Intermediate Hamiltonians for a spiked oscillator

In the continuum in three dimensions, H = −∇² + V(r) (ħ = 1, mass ½), with V(r) = r² + 10/r⁶. Bound the lowest level E with ℓ = 0 and with ℓ = 1, by splitting off a solvable harmonic Hamiltonian H₀ and projecting the rest on N functions. Errors, in brackets, are relative to the kinetic energy.

Bounds are rounded outwards (lower ones down, upper ones up). Errors come from the printed numbers.

Write H = H₀ + W with W > 0. By Cauchy–Schwarz, W ≥ Σ|i⟩(B⁻¹)ᵢⱼ⟨j| for any N functions, where Bᵢⱼ = ⟨i|1/W|j⟩. Bazley takes H₀'s lowest eigenstates, so the levels are bounded below by those of an N×N matrix, but capped at the first level of H₀ that is left out. Ritz's upper bound uses ⟨i|W|j⟩ in place of B⁻¹. Integrals and eigenvalues are enclosed in interval arithmetic, and errors are measured from the middle of a validated node count's interval. The tables give that matrix's lowest eigenvalue, the cap, and the resulting bounds.

For ℓ = 0, 6.0032 < E < 6.0033, with a kinetic energy near 1.46, and the next level is between 10.7733 and 10.7734, with a kinetic energy near 3.64. The base potential r² leaves W = 10/r⁶. H₀'s levels begin 3, 7 and 11, and its first two reduced radial functions are r e^(−r²/2) and (1 − 2r²/3)r e^(−r²/2). In the first, ⟨1/W⟩ = 21/16 = 1.3125, whose inverse 0.761905 replaces a ⟨W⟩ that diverges. For N = 2, with normalized functions, B ≈ [[1.312500, −3.214955], [−3.214955, 11.81250]] and B⁻¹ ≈ [[2.28571, 0.622092], [0.622092, 0.253968]].
N | matrix's lowest | cap | lower | Ritz | lower, next level
1 | 3.762 | 7 | 3.76 (154%) | infinite | 7.00 (104%)
2 | 5.106 | 11 | 5.10 (62%) | not tried | 7.43 (92%)
3 | 5.787 | 15 | 5.78 (15%) | not tried | 9.58 (33%)
4 | 5.884 | 19 | 5.88 (8.4%) | not tried | 10.46 (8.6%)
6 | 5.892 | 27 | 5.89 (7.8%) | not tried | 10.50 (7.5%)

Lowering the base to r² − 6 makes W more nearly constant, but lowers the caps. In its lowest state, ⟨1/W⟩ ≈ 0.0809867, whose inverse 12.3477 replaces a ⟨W⟩ that diverges. For N = 2, with normalized functions, B ≈ [[0.0809867, −0.0509914], [−0.0509914, 0.117102]] and B⁻¹ ≈ [[17.0118, 7.40768], [7.40768, 11.7652]].
N | matrix's lowest | cap | lower | Ritz | lower, next level
1 | 9.348 | 1 | 1.00 (343%) | infinite | 1.00 (268%)
2 | 5.9546 | 5 | 5.00 (69%) | not tried | 5.00 (159%)
3 | 5.9540 | 9 | 5.954 (3.4%) | not tried | 9.00 (49%)
4 | 5.9551 | 13 | 5.955 (3.3%) | not tried | 10.674 (2.7%)
6 | 5.9691 | 21 | 5.969 (2.3%) | not tried | 10.695 (2.2%)
The cap sets the lower bound on E at N = 1 and 2.
The lowered base gives the better lower bound on E at N = 3, 4 and 6.

For ℓ = 1, 6.6477 < E < 6.6478, with a kinetic energy near 2.02, and the next level is between 11.2971 and 11.2972, with a kinetic energy near 4.09. With the base r², H₀'s levels begin 5, 9 and 13, and its first two reduced radial functions are r²e^(−r²/2) and (1 − 2r²/5)r²e^(−r²/2). In the first, ⟨1/W⟩ = 63/16 = 3.9375, whose inverse 0.253968 replaces a ⟨W⟩ that diverges. For N = 2, with normalized functions, B ≈ [[3.93750, −7.47088], [−7.47088, 22.8375]] and B⁻¹ ≈ [[0.669552, 0.219032], [0.219032, 0.115440]].
N | matrix's lowest | cap | lower | Ritz | lower, next level
1 | 5.254 | 9 | 5.25 (69%) | infinite | 9.00 (56%)
2 | 5.656 | 13 | 5.65 (49%) | not tried | 9.12 (53%)
3 | 6.062 | 17 | 6.06 (29%) | not tried | 9.54 (43%)
4 | 6.352 | 21 | 6.35 (15%) | not tried | 10.19 (27%)
6 | 6.5821 | 29 | 6.582 (3.3%) | not tried | 11.07 (5.6%)

Lowering the base to r² − 6 makes W more nearly constant, but lowers the caps. In its lowest state, ⟨1/W⟩ ≈ 0.122621, whose inverse 8.15521 replaces a ⟨W⟩ that diverges. For N = 2, with normalized functions, B ≈ [[0.1226210, −0.03600732], [−0.03600732, 0.1269215]] and B⁻¹ ≈ [[8.89634, 2.52387], [2.52387, 8.59490]].
N | matrix's lowest | cap | lower | Ritz | lower, next level
1 | 7.155 | 3 | 3.00 (181%) | infinite | 3.00 (203%)
2 | 6.6168 | 7 | 6.616 (1.6%) | not tried | 7.00 (105%)
3 | 6.6214 | 11 | 6.621 (1.3%) | not tried | 11.00 (7.3%)
4 | 6.6322 | 15 | 6.632 (0.78%) | not tried | 11.260 (0.91%)
6 | 6.6373 | 23 | 6.637 (0.53%) | not tried | 11.271 (0.64%)
The cap sets the lower bound on E at N = 1.
The lowered base gives the better lower bound on E at N = 2, 3, 4 and 6.